Quantum Max Cut on a graph with 8 vertices and 14 edges

On 8 qubits, hᵢⱼ = (1 − SWAPᵢⱼ)/2 projects on a singlet. Bound the top eigenvalue λ of Σ hᵢⱼ over the 14 edges 1–2, 1–3, 1–4, 2–3, 2–8, 3–4, 3–8, 4–5, 4–6, 5–6, 5–7, 6–7, 6–8, 7–8.

Bounds are rounded outwards (lower ones down, upper ones up). Percentages come from the printed bounds, and the share of λ that the matching achieves is rounded down.

Any state's score bounds λ from below. A maximum cut, {1,4,7,8} | {2,3,5,6}, misses 1–4, 2–3, 5–6, 7–8, and scores 10/2 as a product state. Singlets on the matching 1–3, 2–8, 4–6, 5–7 leave 1/4 on the other edges, and score 4 + 10/4 = 6.5.

From above, a star of d edges has Σh ≤ (d+1)/2, so the positive parts of 2⟨h⟩ − 1 form a fractional matching. Its dual, yᵢ + yⱼ ≥ 1 with y = 1/2 on every vertex, gives λ ≤ (14 + 4)/2 = 9.

Squares of Hermitian operators are nonnegative, and expand by h² = h and {hᵢⱼ, hᵢₖ} = (hᵢⱼ + hᵢₖ − hⱼₖ)/2. Images are under the 4 symmetries generated by (1 2)(4 8)(5 7) and (1 5)(2 7)(3 6).
  (6 − 4h₁₂ − 3(h₁₃ + h₁₄))² = 36 − 20h₁₂ − 16.5(h₁₃ + h₁₄) − 6(h₂₃ + h₂₄) − 4.5h₃₄, weight 3, 4 images
  (6 − 2(h₁₄ + h₄₅) − 3(h₃₄ + h₄₆))² = 36 − 12(h₁₄ + h₄₅) − 16.5(h₃₄ + h₄₆) − 3(h₁₃ + h₁₆ + h₃₅ + h₅₆) − 2h₁₅ − 4.5h₃₆, weight 8, 2 images
  (3 − 2(h₁₂ + h₁₃ + h₂₃))² = 9 − 6(h₁₂ + h₁₃ + h₂₃), weight 9, 2 images
  (3 − 2(h₁₃ + h₁₄ + h₃₄))² = 9 − 6(h₁₃ + h₁₄ + h₃₄), weight 5, 4 images
The weighted sum is ≥ 0, with constant 4×3×36 + 2×8×36 + 2×9×9 + 4×5×9 = 1350. Dropping non-edges, each coefficient of −h should reach 175:
  1–2, 5–7: 2×3×20 + 9×6 = 174, short by 1 each
  1–3, 2–3, 5–6, 6–7: 3×16.5 + 3×6 + 8×3 + 9×6 + 5×6 = 175.5
  1–4, 2–8, 4–5, 7–8: 3×16.5 + 8×12 + 5×6 = 175.5
  3–4, 3–8, 4–6, 6–8: 3×4.5 + 8×16.5 + 5×6 = 175.5
Since h ≤ 1, λ ≤ (1350 + 2)/175 < 7.7258.

Diagonalization certifies 7.27515 ≤ λ ≤ 7.27516. Measured from the lower end, the stars are 24% off and these squares 6.2%. At level k of a hierarchy, a semidefinite program finds the best sum of squares of degree-k polynomials in Paulis or swaps:
  Pauli level 1 (10 moments): λ ≤ 9.2968, 28% off
  swap level 1 (73 moments): λ ≤ 7.3584, 1.1% off
  Pauli level 2 (73 moments): λ ≤ 7.2925, 0.24% off
  swap level 1 plus products of two edges (194 moments, 0.2 s): λ ≤ 7.27516, <0.001% off

Uncertified ⟨h⟩ at swap level 1 (in brackets, the top eigenstate), for one edge of each symmetry class: 0.87 (0.91) on 1–2, 0.31 (0.29) on 1–3, 0.45 (0.40) on 1–4, 0.64 (0.67) on 3–4. The relaxation puts 4.030 on the 10 pairs within {1,2,3,4,8}, where a total spin ≥ 1/2 allows (5 − 1)(5 + 3)/8 = 4. That constraint with its symmetry images gives 7.3384, closing 24% of the gap.

Total spin 4 scores 0. For each lower total spin S, the top eigenvalue, and its bound from swap level 1 with ⟨hS²⟩ = S(S+1)⟨h⟩ imposed:
  S = 3, irrep [7,1], dimension 8 − 1 = 7: 3; bound 3.007
  S = 2, irrep [6,2], dimension 28 − 8 = 20: 5.265; bound 5.364
  S = 1, irrep [5,3], dimension 56 − 28 = 28: 6.486; bound 6.751
  S = 0, irrep [4,4], dimension 70 − 56 = 14: x/2 ≈ 7.275, where x³ − 32x² + 324x − 1020 = 0; bound 7.323
Only S = 0 has a bound reaching λ.

By the printed squares alone, the matching achieves 6.5/7.7258 ≥ 84.1% of λ.